A sum of squares for a Heisenberg magnet on a tree of five sites

Site i has spin sᵢ and spin vector Sᵢ (ħ = 1). Enclose the lowest eigenvalue E₀ of
  (a) H = 3S₁·S₂ + 3S₂·S₃ + 2S₂·S₄ + 2S₄·S₅, with all spins 1/2
  (b) H = S₁·S₂ + S₂·S₃ + 3S₂·S₄ + 3S₄·S₅, with all spins 1/2

Bounds are rounded outwards (lower ones down, upper ones up). Percentages come from the rounded numbers as printed.

(a) The aim is to write the energy as a constant plus squares A†A, whose means cannot be negative. Write [i j] for 4Sᵢ·Sⱼ. For spins ½, [i j]² = 3 − 2[i j] and [i j][j k] + [j k][i j] = 2[i k]. H is unchanged by the site permutation (1 3). Average the ground state over the group that this generates, and write ≃ between operators that then have equal means. Let K = 4H ≃ 6[1 2] + 2[2 4] + 2[4 5], and take
  A₁ = 8 + 2[1 2] + 2[2 3] + [2 4]
    A₁² = 91 + 24[1 2] + 24[2 3] + 14[2 4] + 8[1 3] + 4[1 4] + 4[3 4] ≃ 91 + 48[1 2] + 14[2 4] + 8[1 3] + 8[1 4]
  A₂ = 12 − 2[3 4] + [3 5] + 4[4 5]
    A₂² = 207 − 48[3 4] + 6[3 5] + 60[4 5] ≃ 207 − 48[1 4] + 6[1 5] + 60[4 5]
Let W = 6A₁² + A₂², and compare it with the energy term by term:
operator | coefficient in W | in 48K
[1 2] | 6·48 = 288 | 288
[2 4] | 6·14 = 84 | 96
[4 5] | 60 | 96
[1 3] | 6·8 = 48 | 0
[1 4] | 6·8 − 48 = 0 | 0
[1 5] | 6 | 0
1 | 6·91 + 207 = 753 | 0
So 48K ≃ W − 753 + 12[2 4] + 36[4 5] − 48[1 3] − 6[1 5]. As ⟨W⟩ ≥ 0 and each bracket is −3 or 1, 4E₀ ≥ (−753 − 36 − 108 − 48 − 6)/48 = −317/16 = −19.8125.

For an upper bound, take −3a + 3b + c, where a = (1,2)(4,5), b = (2,3)(4,5), c = (1,5)(2,4) are products of singlets (↑↓ − ↓↑)/√2, with the free spin up. Between two of them, Sᵢ·Sⱼ is −3/4 or 3/4 times the overlap if their bonds link i to j in an odd or even number of steps, and otherwise 0. So
  ⟨a|H|a⟩ = (3/4)(−3 − 2) = −15/4
  ⟨a|b⟩ = −1/2, ⟨a|H|b⟩ = (−3/8)(−3 − 3 − 2) = 3
  ⟨a|c⟩ = −1/2, ⟨a|H|c⟩ = (−3/8)(−3 − 2 − 2) = 21/8
  ⟨b|H|b⟩ = (3/4)(−3 − 2) = −15/4
  ⟨b|c⟩ = 1/4, ⟨b|H|c⟩ = (3/16)(−3 − 3 − 2 − 2) = −15/8
  ⟨c|H|c⟩ = (3/4)(−2) = −3/2
and ⟨H⟩ = [9·(−15/4) − 18·3 − 6·(21/8) + 9·(−15/4) + 6·(−15/8) − 3/2]/[9 − 18·(−1/2) − 6·(−1/2) + 9 + 6·(1/4) + 1] = −60/13 ≤ −4.6153.

Hence −4.9532 ≤ E₀ ≤ −4.6153, a gap of 7.3% of the trial energy's depth below the spectrum's mean (at 0). Numerically (uncertified) E₀ ≈ −4.6654, so the lower bound has 85% of the slack.

(b) Average as before. Let K = 4H ≃ 2[1 2] + 3[2 4] + 3[4 5], and take
  A₁ = 4 + 3[2 4] + 5[2 5] + 2[4 5]
    A₁² = 130 + 26[2 4] + 2[2 5] + 38[4 5]
  A₂ = 5 + [1 2] + [2 3] + [2 4]
    A₂² = 34 + 8[1 2] + 8[2 3] + 8[2 4] + 2[1 3] + 2[1 4] + 2[3 4] ≃ 34 + 16[1 2] + 8[2 4] + 2[1 3] + 4[1 4]
Let W = 7A₁² + 11A₂²:
operator | in W | in 90K
[1 2] | 11·16 = 176 | 180
[2 4] | 7·26 + 11·8 = 270 | 270
[4 5] | 7·38 = 266 | 270
[2 5] | 7·2 = 14 | 0
[1 3] | 11·2 = 22 | 0
[1 4] | 11·4 = 44 | 0
1 | 7·130 + 11·34 = 1284 | 0
So 90K ≃ W − 1284 + 4[1 2] + 4[4 5] − 14[2 5] − 22[1 3] − 44[1 4]. Thus 4E₀ ≥ (−1284 − 12 − 12 − 14 − 22 − 44)/90 = −694/45 ≥ −15.4223.

For an upper bound, take −2a + 2b + 2c − d, where a = (1,2)(4,5), b = (1,5)(2,4), c = (2,3)(4,5), d = (1,3)(2,4). So
  ⟨a|H|a⟩ = (3/4)(−1 − 3) = −3
  ⟨a|b⟩ = −1/2, ⟨a|H|b⟩ = (−3/8)(−1 − 3 − 3) = 21/8
  ⟨a|c⟩ = −1/2, ⟨a|H|c⟩ = (−3/8)(−1 − 1 − 3) = 15/8
  ⟨a|d⟩ = −1/4, ⟨a|H|d⟩ = (−3/16)(−1 + 1 − 3 − 3) = 9/8
  ⟨b|H|b⟩ = (3/4)(−3) = −9/4
  ⟨b|c⟩ = 1/4, ⟨b|H|c⟩ = (3/16)(−1 − 1 − 3 − 3) = −3/2
  ⟨b|d⟩ = 1/2, ⟨b|H|d⟩ = (3/8)(−3) = −9/8
  ⟨c|H|c⟩ = (3/4)(−1 − 3) = −3
  ⟨c|d⟩ = −1/4, ⟨c|H|d⟩ = (−3/16)(1 − 1 − 3 − 3) = 9/8
  ⟨d|H|d⟩ = (3/4)(−3) = −9/4
and ⟨H⟩ = [4·(−3) − 8·(21/8) − 8·(15/8) + 4·(9/8) + 4·(−9/4) + 8·(−3/2) − 4·(−9/8) + 4·(−3) − 4·(9/8) − 9/4]/[4 − 8·(−1/2) − 8·(−1/2) + 4·(−1/4) + 4 + 8·(1/4) − 4·(1/2) + 4 − 4·(−1/4) + 1] = −15/4 = −3.75.

Hence −3.8556 ≤ E₀ ≤ −3.75, a gap of 2.8% of the trial energy's depth below the spectrum's mean (at 0). Numerically E₀ ≈ −3.7621, so the lower bound has 89% of the slack.